A two-dimensional donor in a disc with a magnetic field: local-energy bounds

In effective atomic units, H = ½(−i∇ + A)² − 1/r acts in the 2D continuum region r < 8, with ψ = 0 at r = 8. The vector potential A_φ = 0.05r describes a uniform field B = 0.1. States go as e^(imφ). Bound E, the second level with m = −2, from both sides. Levels are counted within that sector.

Bounds, including intermediate ones, are rounded outwards (lower ones down, upper ones up). Gaps and shortfalls come from the printed numbers.

Here ½(m/r + A_φ)² = 2/r² − 0.1 + 0.00125r². The terms −0.1 + 0.00125r² are at least −0.1. Removing the wall at r = 8 lowers every level, to the Coulomb level n = 2 + 3/2 = 7/2, so E ≥ −1²/(2·3.5²) − 0.1 ≥ −0.1409. A share 0.38 of the kinetic energy holds −1/r above its level n = 5/2, −0.08/0.38. The other 0.62 sees the empty cavity, whose second level exceeds 0.5535, so E ≥ 0.62·0.5535 − 0.08/0.38 − 0.1 ≥ 0.03264. The tangent 1/r ≤ (39/32)/r² + 8/39 turns the empty cavity's Bessel order 2 into 5/4. That function's second positive zero exceeds 7.372, so E ≥ 7.372²/128 − 8/39 − 0.1 ≥ 0.1194.

Put r = 8x and write the radial function as r² f(x). On 0 < x < 1,
  Hf = [−25x f″ − 125f′ − (400 + 320x − 256x³)f]/(3200x).
The boundary condition is f(1) = 0. Any such f with one simple node and a bounded local energy e = Hf/f is the second eigenfunction of H − e, with eigenvalue 0, so E lies between the extremes of e. The node is put at x = 5/9. For e to stay finite, f needs f′(0) = −(16/5)f(0) (the cusp), f″(1) = −5f′(1) and f″(5/9) = −9f′(5/9).

The simplest choice is f = 41625 − 133200x + 62830x² + 172412x³ − 212031x⁴ + 68364x⁵ = (1 − x)(5 − 9x)(8325 − 3330x − 11743x² + 7596x³). Then e = (1055550 − 695675x + 712640x² − 820800x³ − 751552x⁴ + 486144x⁵)/(6660000 − 2664000x − 9394400x² + 6076800x³), which is least at x = 1 and greatest near x = 0.76, so −0.021 ≤ E ≤ 0.241.

Degree 6 allows:
  f = (1 − x)(5 − 9x)(150 − 60x − 251x² + 222x³ − 45x⁴) = 750 − 2400x + 935x² + 4084x³ − 5592x⁴ + 2628x⁵ − 405x⁶,
  f′ = −2400 + 1870x + 12252x² − 22368x³ + 13140x⁴ − 2430x⁵,
  f″ = 1870 + 24504x − 67104x² + 52560x³ − 12150x⁴,
  3200x·Hf = 439500x − 1750100x² + 2732800x³ − 2640980x⁴ + 1585100x⁵ + 366544x⁶ − 1301952x⁷ + 672768x⁸ − 103680x⁹,
  e = (21975 − 25975x + 24355x² − 17100x³ − 12464x⁴ + 14208x⁵ − 2880x⁶)/(120000 − 48000x − 200800x² + 177600x³ − 36000x⁴).
Expand both polynomials in x^j(1 − x)^(6 − j):
j | numerator | denominator | ratio
0 | 21975 | 120000 | 0.183
1 | 105875 | 672000 | 0.158
2 | 224105 | 1359200 | 0.165
3 | 260070 | 1294400 | 0.201
4 | 152241 | 612000 | 0.249
5 | 37375 | 137600 | 0.272
6 | 2119 | 12800 | 0.166
The denominators are positive, so f has no other zero and e is a weighted mean of the ratios. Rows 1 and 5, rounded outwards, prove 0.157 ≤ E ≤ 0.272. Subdivision sharpens that to 0.165 ≤ E ≤ 0.235, with e least at x = 1.

The next level in the sector is Δ ≈ 0.465 higher. Polynomials that share a numerical solution's node, near x = 0.5411, are fitted to flatten e about its energy. Checked exactly, they give:
degree | lower | upper | gap/Δ | seconds
7 | 0.189 | 0.211 | 0.047 | 0.01
9 | 0.20052 | 0.20128 | 0.0016 | 0.02
11 | 0.200863 | 0.200884 | 4.5e-5 | 0.02
13 | 0.20087266 | 0.20087305 | 8.4e-7 | 0.04

At E ≈ 0.2009 the eigenfunction's series begins 1 − 3.2x + 1.06x² + 5.06x³ − 3.48x⁴ − 3.82x⁵, and f/750 begins 1 − 3.2x + 1.25x² + 5.45x³ − 7.46x⁴ + 3.50x⁵. The printed f of degree 6 has ⟨r⟩ ≈ 4.363, against 4.418 for the eigenfunction (both uncertified). Its bounds are 0.15 Δ apart, while its mean energy is only 0.0012 Δ below E (from unrounded values). With the node held at 5/9, the fit of degree 13 gives only 0.168 ≤ E ≤ 0.235, a gap of 0.14 Δ. The comparison bounds fall short of the best upper bound by 0.73 Δ (free atom), 0.36 Δ (shared kinetic energy) and 0.18 Δ (inverse-square tangent).

Local-energy bounds on the same level with ∂ψ/∂r = −σψ at r = 8:
σ | lower | upper
0 | 0.02745 | 0.02746
0.1 | 0.04365 | 0.04366
1 | 0.12773 | 0.12774
∞ (ψ = 0) | 0.20087 | 0.20088